Which solvable potential comes closest to the logarithmic potential for strangeonium?

In the continuum in three dimensions, H = −2∇² + V(r), in GeV and GeV⁻¹, for two quarks of mass 0.5, with V(r) = 0.75 ln r. With n radial nodes, bound the levels (n = 2, ℓ = 1), (n = 0, ℓ = 4), (n = 3, ℓ = 0) and (n = 0, ℓ = 6) by pointwise comparison with solvable potentials. Errors, in brackets, are relative to the kinetic energy.

Bounds are rounded outwards (lower ones down, upper ones up). Errors and the gap come from the printed numbers.

Let U be V plus the centrifugal term. If U − W ≥ c everywhere, min–max puts each level above c plus W's level, and U − W ≤ c puts it below. Each c is proved in interval arithmetic, for rounded parameters. Only some of the forms tried are listed. On each side the last is the best, leaving aside any that barely improves on a simpler one. Errors are measured from the middle of the node count's interval.

For n = 2, ℓ = 1, U = 0.75 ln r + 4/r², and a validated node count gives 2.2360 < E < 2.2361, with a kinetic energy near 0.375.
- The Coulomb form, W = 2[s(s − 1)/r² − b/r], has the level 2[−b²/(2n + 2s)²]. With s = 2 and b = 3.45: W = 4/r² − 6.9/r and U − W ≥ 2.4144, tightest at r ≈ 9.2. Adding 2[−(3.45/8)²] ≈ −0.3720 gives E ≥ 2.042 (52%).
- The Pöschl–Teller form, W = 2[α²s(s − 1)/sinh²(αr) − α²b(b + 1) sech²(αr)], has the level 2[−α²(b − s − 2n)²] if b > s + 2n. With α = 0.091, s = 1.57 and b = 8.68: W = 0.0148213338/sinh²(0.091r) − 1.3915789888 sech²(0.091r) and U − W ≥ 2.3634, tightest at r ≈ 2.7 and 16. Adding 2[−(0.091·3.11)²] ≈ −0.1602 gives E ≥ 2.203 (8.8%).
- From below, the search found no gain from moving s away from 2 in the Coulomb form.
- The oscillator form, W = 2[s(s − 1)/r² + b²r²], has the level 2[b(4n + 2s + 1)]. With s = 2 and b = 0.0284: W = 4/r² + 0.00161312r² and U − W ≤ 1.6683, tightest at r ≈ 15. Adding 2[0.0284·13] ≈ 0.7384 gives E ≤ 2.407 (46%).
- The trigonometric Rosen–Morse form, W = 2[s(s − 1)α²/sin²(αr) − bα cot(αr)], has the level 2[−b²/(2n + 2s)² + α²(n + s)²] inside a wall at π/α. With α = 0.083, s = 2.87 and b = 3.21: W = 0.0739451482/sin²(0.083r) − 0.53286 cot(0.083r) and U − W ≤ 2.149, tightest at r ≈ 3.2 and 17. Adding 2[0.40421² − (3.21/9.74)²] ≈ 0.1095 gives E ≤ 2.259 (6.1%).
- From above, the search found no gain from moving s away from 2 in the oscillator form.
The gap is 15%. This is how far the two best curves lie from U:
r | 2.2 | 7.2 | 15 | 19 | 22
probability inside r | 2% | 15% | 49% | 87% | 97%
Pöschl–Teller, below | 0.0268 | 0.0956 | 0.0009 | 0.0188 | 0.0600
trigonometric Rosen–Morse, above | 0.0881 | 0.0419 | 0.0026 | 0.0068 | 0.0405

For n = 0, ℓ = 4, U = 0.75 ln r + 40/r², and a validated node count gives 2.24064 < E < 2.24065, with a kinetic energy near 0.375.
- Coulomb, with s = 5 and b = 4.32: W = 40/r² − 8.64/r and U − W ≥ 2.583, tightest at r ≈ 12. Adding 2[−(4.32/10)²] ≈ −0.3732 gives E ≥ 2.209 (8.4%).
- Pöschl–Teller, with α = 0.064, s = 4.24 and b = 10.5: W = 0.1125384192/sinh²(0.064r) − 0.989184 sech²(0.064r) and U − W ≥ 2.5594, tightest at r ≈ 8.7 and 15. Adding 2[−(0.064·6.26)²] ≈ −0.32102 gives E ≥ 2.2383 (0.63%).
- Oscillator, with s = 5 and b = 0.0339: W = 40/r² + 0.00229842r² and U − W ≤ 1.5356, tightest at r ≈ 13. Adding 2[0.0339·11] ≈ 0.7458 gives E ≤ 2.282 (11%).
- Trigonometric Rosen–Morse, with α = 0.059, s = 6.07 and b = 5.22: W = 0.2142548538/sin²(0.059r) − 0.61596 cot(0.059r) and U − W ≤ 2.35519, tightest at r ≈ 8.7 and 16. Adding 2[0.35813² − (5.22/12.14)²] ≈ −0.11326 gives E ≤ 2.2420 (0.36%).

For n = 3, ℓ = 0, U = 0.75 ln r, and a validated node count gives 2.3145 < E < 2.3146, with a kinetic energy near 0.375.
- Pöschl–Teller, with α = 0.11, s = 0.75 and b = 8.49: W = −0.0045375/sinh²(0.11r) − 1.94979642 sech²(0.11r) and U − W ≥ 2.2975, tightest at r ≈ 1.0 and 16. Adding 2[−(0.11·1.74)²] ≈ −0.0733 gives E ≥ 2.224 (24%).
- Oscillator, with s = 1 and b = 0.0251: W = 0.00126002r² and U − W ≤ 1.761, tightest at r ≈ 17. Adding 2[0.0251·15] ≈ 0.7530 gives E ≤ 2.514 (53%).
- Trigonometric Rosen–Morse, with α = 0.085, s = 2.04 and b = 2.73: W = 0.03065712/sin²(0.085r) − 0.4641 cot(0.085r) and U − W ≤ 2.1573, tightest at r ≈ 2.2 and 19. Adding 2[0.4284² − (2.73/10.08)²] ≈ 0.2204 gives E ≤ 2.378 (17%).

For n = 0, ℓ = 6, U = 0.75 ln r + 84/r², and a validated node count gives 2.484243 < E < 2.484244, with a kinetic energy near 0.375.
- Coulomb, with s = 7 and b = 6.04: W = 84/r² − 12.08/r and U − W ≥ 2.8344, tightest at r ≈ 16. Adding 2[−(6.04/14)²] ≈ −0.3723 gives E ≥ 2.462 (5.9%).
- Pöschl–Teller, with α = 0.047, s = 5.98 and b = 14.3: W = 0.1315698072/sinh²(0.047r) − 0.96661422 sech²(0.047r) and U − W ≥ 2.78873, tightest at r ≈ 13. Adding 2[−(0.047·8.32)²] ≈ −0.30582 gives E ≥ 2.4829 (0.36%).
- Oscillator, with s = 7 and b = 0.0254: W = 84/r² + 0.00129032r² and U − W ≤ 1.7521, tightest at r ≈ 17. Adding 2[0.0254·15] ≈ 0.7620 gives E ≤ 2.515 (8.2%).
- Trigonometric Rosen–Morse, with α = 0.042, s = 8.5 and b = 7.38: W = 0.22491/sin²(0.042r) − 0.61992 cot(0.042r) and U − W ≤ 2.606908, tightest at r ≈ 13 and 21. Adding 2[0.357² − (7.38/17)²] ≈ −0.122018 gives E ≤ 2.48489 (0.17%).

By these comparisons, the step from (n = 2, ℓ = 1) up to (n = 0, ℓ = 4) is between −0.021 and 0.039, which leaves their order open.